Free energy of the lattice gas with at most two particles to a bond on the sodalite net

The infinite sodalite net has sites A to F in each cell (x,y,z). The bonds are A–B, A–C, A–D(1,0,0), A–E(0,0,−1), B–C(0,1,0), B–D, B–F(0,0,−1), C–E, C–F(1,0,0), D–E(0,1,0), D–F, E–F and their translates, where a bare letter means cell 0. Each site holds n = 0 to 2 particles, and cᵢⱼ is 1 if nᵢ + nⱼ > 2 and otherwise 0. The Boltzmann weight has a factor (1 − cᵢⱼ) for each bond and 2^nᵢ for each site. Z sums these weights on a box of N sites with free boundaries. Bound p = lim (ln Z)/N, which is −βf per site.

Bounds are rounded outwards (lower ones down, upper ones up), and the gaps between them come from the printed numbers.

Give the states 0, 1, 2 independent probabilities (1/3, 2/3, 0) on every site, which breaks no exclusion. By Gibbs–Bogoliubov, p is at least any state's entropy plus its mean log weight, here 0.63651 + (2/3) ln 2, so p ≥ 1.0986.

Order the sites by z, then y, then x, then letter, and write the weight as a product of one factor W per site, which depends on that site and on a few earlier ones, its shield. Summing over the last site turns its W into a number R(shield), and so on backwards, so each site multiplies Z by between min R and max R. Moving a positive factor from some sites in one W to their translates in another leaves p unchanged, and can make R more even. Each site is numbered 0, and its shield 1, 2, … is the first k of its list, but always includes those before the semicolon, with which it interacts.
A: E(0,0,−1); B(0,−1,0), F(0,0,−1), F(1,0,−1), A(−1,0,0), D(0,−1,0), D(1,−1,0), C(−1,0,0)
B: A, F(0,0,−1); A(−1,0,0), E(0,1,−1), C(−1,0,0), F(0,1,−1), D(0,−1,0), B(−1,0,0)
C: A, B(0,−1,0); D(0,−1,0), D(1,−1,0), C(−1,0,0), B(1,−1,0), F(1,0,−1), B
D: B, A(−1,0,0); C(−1,0,0), C, D(0,−1,0), B(−1,0,0), E(0,1,−1), F(0,1,−1)
E: C, D(0,−1,0); D, C(−1,0,0), F(0,−1,0), E(−1,0,0), E(0,−1,0), E(−1,−1,0)
F: E, D, C(−1,0,0); E(−1,0,0), F(−1,0,0), F(0,−1,0), F(−1,−1,0), B
States that break an exclusion within the shield cannot occur, and are left out.

With nothing moved, only the sites that interact with site 0 matter.
A: W = (1 − c₀₁) · 2^n₀, so R(0) = 1 + 2 + 4 = 7, R(1) = 1 + 2 = 3, R(2) = 1.
B: W = (1 − c₀₁)(1 − c₀₂) · 2^n₀, so R(00) = 1 + 2 + 4 = 7, R(01) = R(10) = R(11) = 1 + 2 = 3, and otherwise R = 1.
C: W = (1 − c₀₁)(1 − c₀₂) · 2^n₀, so R(00) = 1 + 2 + 4 = 7, R(01) = R(10) = R(11) = 1 + 2 = 3, and otherwise R = 1.
D: W = (1 − c₀₁)(1 − c₀₂) · 2^n₀, so R(00) = 1 + 2 + 4 = 7, R(01) = R(10) = R(11) = 1 + 2 = 3, and otherwise R = 1.
E: W = (1 − c₀₁)(1 − c₀₂) · 2^n₀, so R(00) = 1 + 2 + 4 = 7, R(01) = R(10) = R(11) = 1 + 2 = 3, and otherwise R = 1.
F: W = (1 − c₀₁)(1 − c₀₂)(1 − c₀₃) · 2^n₀, so R(000) = 1 + 2 + 4 = 7, R(001) = R(010) = R(011) = R(100) = R(101) = R(110) = R(111) = 1 + 2 = 3, and otherwise R = 1.
Hence 1 × 1 × 1 × 1 × 1 × 1 ≤ e^(6p) ≤ 7 × 7 × 7 × 7 × 7 × 7, and 0.000 ≤ p ≤ 1.946.

At k = 1, move factors from 2 of B to 0 of F; 2 of C to 0 of B; 1 of D to 0 of B; 2 of F to 0 of D; 1 of A to 0 of E; 1 of C to 0 of A; 2 of D to 0 of A; 1 of E to 0 of C and 2 of E to 0 of D.
A: W = (1 − c₀₁) · 2^n₀ · (4/3)^(n₁²) · (4/5)^(n₀²) · (6/7)^(n₀²), so R(0) = 1 + 1.3714 + 0.8844 ≈ 3.256, R(1) = 1.333 + 1.829 = 3.162, R(2) = 3.160.
B: W = (1 − c₀₁)(1 − c₀₂) · 2^n₀ · (3/2)^(−n₀ + n₂) · (3/4)^n₀, so R(00) = R(01) = R(11) = 3, R(02) = R(12) = R(22) = 9/4, R(10) = 2, R(20) = 1, R(21) = 3/2.
C: W = (1 − c₀₁)(1 − c₀₂) · 2^n₀ · (3/2)^n₂ · (5/4)^(n₁²) · (5/6)^(n₀²), so R(00) = 4.596, R(01) = 4.000, R(02) = 2.250, R(10) = 3.333, R(11) = 5.000, R(12) = 2.813, R(20) = 2.441, R(21) = 3.662, R(22) = 5.493.
D: W = (1 − c₀₁)(1 − c₀₂) · 2^n₀ · (4/3)^n₁ · (3/5)^n₀ · (7/6)^(n₂²) · (5/6)^(n₀²), so R(00) = 2.694, R(01) = 2.333, R(02) = 1.853, R(10) = 2.667, R(11) = 3.111, R(12) = 2.470, R(20) = 1.778, R(21) = 2.074, R(22) = 3.294.
E: W = (1 − c₀₁)(1 − c₀₂) · 2^n₀ · (3/4)^(n₀²) · (6/5)^(n₁² + n₂²), so R(00) = 1 + 1.500 + 1.266 = 3.766, R(01) = R(10) = 1.200 + 1.800 = 3.000, R(02) = R(20) = 2.074, R(11) = 1.440 + 2.160 = 3.600, R(12) = R(21) = 2.488, R(22) = 4.300.
F: W = (1 − c₀₁)(1 − c₀₂)(1 − c₀₃) · 2^n₀ · (2/3)^n₀ · (5/3)^n₂, so R(000) = 1 + 4/3 + 16/9 = 37/9, R(001) = R(100) = R(101) = 1 + 4/3 = 7/3, R(002) = R(102) = R(200) = R(201) = R(202) = 1, R(010) = R(011) = R(110) = R(111) = 5/3 + 20/9 = 35/9, R(012) = R(112) = R(210) = R(211) = R(212) = 5/3, and otherwise R = 25/9.
Hence, rounding outwards, 3.160 × 1 × 2.250 × 1.777 × 2.073 × 1 ≤ e^(6p) ≤ 3.256 × 3 × 5.494 × 3.294 × 4.300 × 37/9, and 0.544 ≤ p ≤ 1.342.

Next, arbitrary moved factors are optimized for each side separately, the lower one by a local search. The upper bound is then the Markov entropy decomposition, which replaces the entropy per site by that of a site given its shield. Gaps are relative to Δ ≈ 1.12, the midpoint of the best bounds.
k | shield states | p ≥ | p ≤ | gap/Δ | time
1 | 66 | 1.101 | 1.250 | 13% | 0.2 s
2 | 72 | 1.104 | 1.224 | 11% | 0.4 s
3 | 135 | 1.112 | 1.146 | 3.0% | 0.5 s
4 | 378 | 1.116 | 1.134 | 1.6% | 0.7 s
5 | 936 | 1.116 | 1.133 | 1.5% | 1 s
6 | 2,052 | 1.116 | 1.132 | 1.4% | 2 s
7 | 5,940 | 1.116 | 1.128 | 1.1% | 10 s
8 | 12,960 | 1.1165 | 1.1249 | 0.75% | 53 s

The Bethe approximation, 1.1184, is not excluded by the bounds. At k = 4, the upper bound is 1.946 with nothing moved, 1.250 with one-site factors, 1.142 with pairs and 1.134 with triples, as with all factors.

The local distribution that attains the k = 8 upper bound has, uncertified, ⟨nᵢ⟩ = 0.643, against 0.667 in the product state. With the weight 2^(nᵢ) changed to w^(nᵢ), the bounds on p are these.
w | product state ≥ | k = 4 ≥ | k = 4 ≤
5/4 | 0.810 | 0.839 | 0.853
3/2 | 0.916 | 0.941 | 0.956
5/3 | 0.980 | 1.003 | 1.019
2 | 1.098 | 1.116 | 1.134
5/2 | 1.252 | 1.263 | 1.285
3 | 1.386 | 1.391 | 1.415
5 | 1.791 | 1.792 | 1.811